Ground-state phase diagram of the hard-core lattice gas on the stretched triangular lattice

The infinite stretched triangular lattice consists of the integer points (x, y) with x + y even, with metric R² = x² + 5y². Each site has an occupation n = 0 or 1, and H = Σ V nᵢnⱼ − Σ μ nᵢ, counting each pair once, with couplings labelled by symmetry class. No two particles may form a pair of class 1, 2, 3 or 4.

class | R² | example | pairs per site
1 | 4 | (0,0) to (2,0) | 1
2 | 6 | (0,0) to (1,1) | 2
3 | 14 | (0,0) to (3,1) | 2
4 | 16 | (0,0) to (4,0) | 1
5 | 20 | (0,0) to (0,2) | 1
6 | 24 | (0,0) to (2,2) | 2
7 | 30 | (0,0) to (5,1) | 2

Bound the ground-state energy per site, E₀, for all real V₅, V₆, V₇ and μ.

With spatial averages θ = ⟨n⟩ and P = ⟨nᵢnⱼ⟩, the energy per site is E = −μθ + V₅P₅ + 2V₆P₆ + 2V₇P₇. An inequality that holds in every state of a small cluster can be averaged over all the cluster's symmetry images. That makes it a linear constraint on these moments in any configuration, periodic or not. Below, a, b, c, … are the values on a cluster's sites, in order, and brackets give the classes of their pairs.

On the triangle a (0,0), b (5,1), c (0,2) [ac in class 5; ab, bc in 7], the integer N = a−b+c has ⟨N⟩ = θ and ⟨N²⟩ = 3θ + 2P₅ − 4P₇, so N(N−1) ≥ 0 gives L₁ = θ + P₅ − 2P₇ ≥ 0.
On the 4-site cluster a (−2,0), b (0,0), c (2,0), d (0,2) [ab, ac, bc excluded; bd in 5; ad, cd in 6], N = a+b+c−d has ⟨N⟩ = 2θ and ⟨N²⟩ = 4θ − 2P₅ − 4P₆, so N(N−1) ≥ 0 gives L₂ = θ − P₅ − 2P₆ ≥ 0.
On a (0,0), b (2,0), c (−1,1), d (1,1), e (3,1), f (0,2), g (2,2) [ab, ac, ad, ae, bc, bd, be, cd, ce, cf, cg, de, df, dg, ef, eg, fg excluded; af, bg in 5; ag, bf in 6], N = a+b+c+d+e+f+g has ⟨N⟩ = 7θ and ⟨N²⟩ = 7θ + 4P₅ + 4P₆, so (N−1)(N−2) ≥ 0 gives L₃ = 1 − 7θ + 2P₅ + 2P₆ ≥ 0.
On a (1,−1), b (−2,0), c (0,0), d (2,0), e (−1,1), f (1,1), g (3,1), k (0,2), l (2,2), add these lines, whose means follow the arrows:
  −a − 2(b + c + d + e + f + g + k) → −15θ
  2ck + af → 3P₅
  2(bk + dk) + ae + ag → 6P₆
  2bg → 2P₇
  ak − al → 0, in a further class 9, with R² = 46
Over 22 allowed states the least sum is −2, so L₄ = 2 − 15θ + 3P₅ + 6P₆ + 2P₇ ≥ 0.
On a (1,−1), b (3,−1), c (−2,0), d (0,0), e (2,0), f (4,0), g (−1,1), k (1,1), l (3,1), m (0,2), add:
  −(a + b + c + d + e + g + k + l) → −8θ
  ak + bl → 2P₅
  ag + al + bk + cm → 4P₆
  bc + cl → 2P₇
  bg − fm → 0, in a further class 8, with R² = 36
Over 30 allowed states the least sum is −1, so L₅ = 1 − 8θ + 2P₅ + 4P₆ + 2P₇ ≥ 0.

These, with the obvious P₅ ≥ 0, P₆ ≥ 0 and P₇ ≥ 0, enclose a polytope with 7 vertices. As E is linear, its least value at a vertex bounds E₀ from below.

vertex | k with Lₖ = 0 | θ | P₅ | P₆ | P₇ | E
I | 1, 2 | 0 | 0 | 0 | 0 | 0
II | 1, 2, 3, 4 | 1/5 | 1/5 | 0 | 1/5 | (V₅ + 2V₇ − μ)/5
III | 2, 4, 5 | 1/6 | 1/6 | 0 | 0 | (V₅ − μ)/6
IV | 1, 2, 3 | 1/6 | 0 | 1/12 | 1/12 | (V₆ + V₇ − μ)/6
V | 2, 3, 4, 5 | 1/6 | 0 | 1/12 | 0 | (V₆ − μ)/6
VI | 1, 3, 4, 5 | 1/7 | 0 | 0 | 1/14 | (V₇ − μ)/7
VII | 5 | 1/8 | 0 | 0 | 0 | −μ/8

Periodic structures realize these:
I: the empty lattice.
II: particles only where x ≡ 0 mod 5 (5-site cell).
III: particles only where x ≡ 0 mod 6 (6-site cell).
IV: particles only where 5x − y ≡ 0 mod 12 (6-site cell).
V: particles only where 2x + y ≡ 0 mod 6 (6-site cell).
VI: particles only where x + 2y ≡ 0 mod 7 (7-site cell).
VII: particles only where x + 2y ≡ 0 mod 8 (8-site cell).

As all 7 are realized, the bound is always exact. A realized vertex is a ground state wherever no adjacent vertex (in brackets) is lower, for example:
V: μ ≥ V₆ (I), 6V₅ + 12V₇ ≥ 5V₆ + μ (II), V₅ ≥ V₆ (III), V₇ ≥ 0 (IV), 6V₇ + μ ≥ 7V₆ (VI), μ ≥ 4V₆ (VII).
VI: μ ≥ V₇ (I), 7V₅ + 9V₇ ≥ 2μ (II), 7V₅ ≥ 6V₇ + μ (III), 7V₆ + V₇ ≥ μ (IV), 7V₆ ≥ 6V₇ + μ (V), μ ≥ 8V₇ (VII).
VII: μ ≥ 0 (I), 4V₅ ≥ μ (III), 4V₆ ≥ μ (V), 8V₇ ≥ μ (VI).

The last table starts from the box in which each moment has its own range, and admits the Lₖ by cluster size. It counts the region's vertices and those that a structure realizes. The searches whose results were kept took 0.2 s, with candidate clusters and inequalities already listed.

inequalities | vertices | realized | relative volume
none | 16 | 1 | 33400
up to 3 sites | 14 | 1 | 16700
up to 4 sites | 7 | 1 | 1390
up to 7 sites | 7 | 5 | 1.17
up to 9 sites | 7 | 6 | 1.01
up to 10 sites | 7 | 7 | 1.00